Delsarte–Yudin bounds for 45 particles on the sphere S⁶ with the double-Gaussian potential exp(−1.5r²) − 0.5 exp(−4.5r²)

N = 45 classical particles lie on the unit sphere in ℝ⁷, and r is the chord between two. The energy E sums exp(−1.5r²) − 0.5 exp(−4.5r²) over all 990 pairs, and E₀ is its minimum. Particles may coincide.

Bounds are rounded outwards (lower ones down, upper ones up). Gaps and the slack on the trial come from the printed bounds.

Write exp(−1.5r²) − 0.5 exp(−4.5r²) as f(t), with t = x·y = 1 − r²/2. The zonal polynomials of S⁶ are P₁ = t, P₂ = (7t² − 1)/6, P₃ = (3t³ − t)/2, P₄ = (33t⁴ − 18t² + 1)/16, P₅ = (143t⁵ − 110t³ + 15t)/48, … By the addition theorem, each structure factor S_k = 1 + (2/45) Σ_pairs P_k(t) is a sum of squares. For h = Σ c_k P_k,
E = 1012.5 c₀ − 22.5 h(1) + Σ_pairs (f − h) + 22.5 Σ_(k≥1) c_k S_k,
so E₀ ≥ 1012.5 c₀ − 22.5 h(1) if h ≤ f and c₁, c₂, … ≥ 0. Numerically f = 0.0874 + 0.223 P₁ + 0.242 P₂ + 0.138 P₃ + 0.0209 P₄ − 0.0435 P₅ − 0.0578 P₆ − 0.0471 P₇ + … The negative P₅ term rules out h = f.

Linear programs find h, and interval arithmetic proves h ≤ f. The dual optimum (uncertified) gives a particle w partners at each contact point t, and its first negative S_k shows the least degree worth trying next.
degree | t (w) with w ≥ 0.01 | f(t) | lower bound | next S_k ≤ −0.002 (k ≤ 14) | seconds
1 | −0.023 (44) | 0.046 | 45.9 | S₂ = −6.3 | 0.04
2 | −1 (5), 0.103 (39) | 0.002, 0.068 | 59.62 | S₃ = −6.0 | 0.05
3 | −0.712 (7.2), 0.072 (35.2), 1 (1.6) | 0.006, 0.062, 0.5 | 67.72 | – | 0.04

The best of 300 descents puts the particles on 31 sites, to within r = 0.02: 14 sites holding 2 and 17 sites holding 1. Between sites t runs from −0.735 to 0.479. Its S_k start 0.0049, 0.0052, 0.033, 1.3, 3.0, 1.8, 0.90. Its verified energy gives 67.72 ≤ E₀ ≤ 69.43. Random positions average 86.49, so the correlation energy (the amount that the upper bound saves) is 17.06. Relative to the correlation energy, the gap is 138% at degree 1, 58% at 2 and 10% at 3.

A short certificate is exactly
h = 0.07799 + 0.1864 P₁ + 0.1709 P₂ + 0.0647 P₃,
with h ≤ f proved on 12 subintervals. It has h(1) = 0.49999 against f(1) = 0.5, so E₀ ≥ 67.71. Its slack on the trial is 1.72. From unrounded values, the S_k supply 5.2% of that, including S₃ (2.8%). The table shares out the rest, assigning the trial's pairs to the nearest local minimum of f − h.
t | P₁, P₂, P₃ | f | h | pairs | share of slack
−0.711 | −0.711, 0.423, −0.184 | 0.00590 | 0.00589 | 303 | 16.2%
0.072 | 0.072, −0.161, −0.035 | 0.06167 | 0.06167 | 673 | 78.6%
1 | 1, 1, 1 | 0.50000 | 0.49999 | 14 | under 0.1%

The same h gives E₀ ≥ 0.038995N² − 0.249995N for every N.
N | lower | trial's sites × occupancy | upper
43 | 61.35 | 9×2 + 25×1 | 63.31
44 | 64.49 | 9×2 + 26×1 | 66.71
45 | 67.71 | 14×2 + 17×1 | 69.43
46 | 71.01 | 1×3 + 13×2 + 17×1 | 72.95
47 | 74.39 | 15×2 + 17×1 | 76.45

Must particles come close? If all pairs have r ≥ r₀, h ≤ f is only needed there, and degree 14 gives E ≥ 68.11 for r₀ = 0.1, E ≥ 69.06 for r₀ = 0.2 and E ≥ 70.01 for r₀ = 0.3. The last exceeds the upper bound, so every ground state has a pair with r < 0.3.